Electrons at fillings 1/5, 1/3 and 1/2 of graphene's N = 1 Landau level, with bare Coulomb repulsion

Spin-polarized electrons on the infinite plane are confined to graphene's N = 1 Landau level, with ν particles per flux quantum. Lengths are in magnetic lengths ℓ, and energies in e²/ℓ. The pair potential is v(r) = 1/r, with transform v̂(k) = 2π/k. The level's form factor is F = 1 − (1/4)x, with x = k². We bound ε, the least interaction energy per particle less the uniform mean field, in this projected model.

Bounds are rounded outwards: lower ones and their terms down, and upper ones (the trial states' energies) up. Gaps and percentages come from the printed numbers.

The guiding centres Rⱼ have a structure factor s = ⟨|Σⱼ exp(ik·Rⱼ)|²⟩/N ≥ 0, averaged over angles and without the mean density's peak. Write x = k² and [f] = ∫s f exp(−x/2) dx. A particle has on average aₘ = 2ν − 2(−1)ᵐ + [Lₘ] ≥ 0 partners of relative angular momentum m, with Laguerre's Lₘ(x). The statistics make aₘ = 0 for even m. With U = (1 − (1/4)x)²/(2√x), ε = ε₀ + [U]/2, where ε₀ = −½∫U exp(−x/2) dx = −0.43083, rounded down. Since s ≥ 0, any W ≤ U has [W] ≤ [U]. A certificate is a W whose moment the constraints bound from below. Interval arithmetic proves each inequality for all x > 0.

Those are the pair constraints. For three-fermion operators O, ⟨O†O + OO†⟩ ≥ 0 gives matrix conditions on the same unknowns. T2 is for a pair with odd m and a hole with angular momentum j about it, up to some m + j. Its diagonal is aₘ/4 + [ψ] ≥ 1, where ψ = 2(i!/(i + l)!) xˡ Lᵢ⁽ˡ⁾(x)² exp(−x/2), i = min(m, j) and l = |m − j|. T1 is for three particles, up to some total angular momentum, and starts with 3a₁ + a₃ ≥ 16 − 16/(3ν).

ν = 1/5.
W = 0.285L₀ + 0.135L₁ + 0.059L₂ + 0.014L₃ = 0.493 − 0.295x + 0.101x²/2 − 0.014x³/6 ≤ U

x | 0.5 | 1 | 1.8 | 4 | 7.6 | 10 | 15
U | 0.5414 | 0.2812 | 0.1127 | 0 | 0.1469 | 0.3558 | 0.9763
W | 0.3578 | 0.2462 | 0.1120 | −0.0283 | 0.1436 | 0.2597 | −0.4445

So [W] = 0.39 − 0.986ν + 0.135a₁ + 0.014a₃, and ε ≥ −0.43083 + 0.09640 = −0.33443.

ν = 1/3. Use T2 for m = 1 and j = 2, with ψ = x(2 − x)² exp(−x/2). The optimum with pair constraints alone violates it, with a₁/4 + [ψ] = 0.851.
W = 0.2302L₀ + 0.105125L₁ + 0.0369L₂ + 0.0034L₃ + 0.0177ψ = 0.375625 − 0.189125x + 0.0471x²/2 − 0.0034x³/6 + 0.0177ψ ≤ U

x | 0.5 | 1 | 2.4 | 4 | 5.9 | 12.8
U | 0.5414 | 0.2812 | 0.0516 | 0 | 0.0464 | 0.6764
W | 0.3024 | 0.2202 | 0.0516 | −0.0020 | 0.0463 | 0.6688

So [W] = 0.33485 − 0.75125ν + 0.1007a₁ + 0.0034a₃ + 0.0177(a₁/4 + [ψ] − 1), and ε ≥ −0.43083 + 0.04221 = −0.38862.

ν = 1/2. Use T2 for m = 1 and j = 4, with ψ = (1/12)x³(4 − x)² exp(−x/2). The optimum with pair constraints alone violates it, with a₁/4 + [ψ] = 0.577.
W = 0.326L₀ + 0.191L₁ + 0.077L₂ + 0.06L₃ + 0.02L₄ − 0.002L₆ + 0.044ψ = 0.672 − 0.593x + 0.347x²/2 − 0.1x³/6 − 0.01x⁴/24 + 0.012x⁵/120 − 0.002x⁶/720 + 0.044ψ ≤ U

x | 0.5 | 1 | 2.4 | 5 | 7 | 10 | 18.9
U | 0.5414 | 0.2812 | 0.0516 | 0.0140 | 0.1063 | 0.3558 | 1.596
W | 0.4211 | 0.2555 | 0.0505 | 0.0075 | 0.0011 | −0.6297 | 0.7373

So [W] = 0.032 + 0.044(a₁/4 + [ψ] − 1) + 0.06(3a₁ + a₃ − 16/3), and ε ≥ −0.43083 + 0.01600 = −0.41483.

Upper bounds come from Hartree–Fock states. Uniform occupation gives νε₀, and each density wave adds its direct energy less its exchange.

State | ν = 1/5 | ν = 1/3 | ν = 1/2
uniform occupation | −0.0861 | −0.1436 | −0.2154
stripes | −0.2627 (period 5) | −0.3140 (period 4.3) | −0.3500 (period 4.1)
triangular Wigner crystal | −0.3056 | −0.3462 | −0.3615
triangular crystal of 2-particle bubbles | −0.2106 | −0.3013 | −0.3524
triangular crystal of 3-particle bubbles | – | −0.2509 | −0.3344

Optimized lower bounds follow, first from the pair constraints up to a given m, and last with one group of them left out.

Constraints | ν = 1/5 | ν = 1/3 | ν = 1/2 | Time
s ≥ 0 alone | −0.4309 | −0.4309 | −0.4309 | –
m ≤ 1 | −0.3953 | −0.4188 | −0.4309 | 0.05 s
m ≤ 3 | −0.3337 | −0.3912 | −0.4309 | 0.06 s
m ≤ 5 | −0.3247 | −0.3912 | −0.4309 | 0.05 s
m ≤ 7 | −0.3233 | −0.3912 | −0.4265 | 0.08 s
m ≤ 11 | −0.3232 | −0.3897 | −0.4262 | 0.1 s
m ≤ 15 | −0.3230 | −0.3891 | −0.4262 | 0.1 s
m ≤ 19 | −0.3229 | −0.3890 | −0.4262 | 0.2 s
pairs and T1 to 15 | −0.3229 | −0.3890 | −0.4073 | 0.3 s
pairs and T2 to 4 | −0.3229 | −0.3873 | −0.4244 | 0.2 s
pairs and T2 to 10 | −0.3224 | −0.3800 | −0.4022 | 0.4 s
pairs and T1 to 15 and T2 to 16 | −0.3211 | −0.3782 | −0.4007 | 1.7 s
m ≤ 19 without the statistics' zeros | −0.3230 | −0.3907 | −0.4290 | –
m ≤ 19 without aₘ ≥ 0 | −0.4238 | −0.4250 | −0.4264 | –

With gaps relative to the best trial state's gain over uniform occupation:
At ν = 1/5, −0.3211 ≤ ε ≤ −0.3056 (7.1%); T1 and T2 close 10% of the gap that pairs leave.
At ν = 1/3, −0.3782 ≤ ε ≤ −0.3462 (16%); T1 and T2 close 25% of the gap that pairs leave.
At ν = 1/2, −0.4007 ≤ ε ≤ −0.3615 (27%); T1 and T2 close 39% of the gap that pairs leave.

The first amplitudes at the relaxations' optima are uncertified, and 0 means under 0.0005.

m | 1 | 3 | 5 | 7
pseudopotential Vₘ | 0.492 | 0.293 | 0.225 | 0.189
ν = 1/5: aₘ with pair constraints | 0 | 0 | 0 | 0.83
with T1 and T2 | 0 | 0 | 0.33 | 1.16
in the best trial state | 0.01 | 0.17 | 0.71 | 1.38
ν = 1/3: aₘ with pair constraints | 0 | 0.38 | 4.95 | 0.89
with T1 and T2 | 0 | 1.48 | 2.35 | 1.26
in the best trial state | 0.28 | 1.40 | 2.08 | 1.52
ν = 1/2: aₘ with pair constraints | 0.17 | 4.62 | 1.64 | 0
with T1 and T2 | 0.71 | 3.20 | 2.04 | 1.27
in the best trial state | 1.17 | 2.57 | 1.99 | 1.50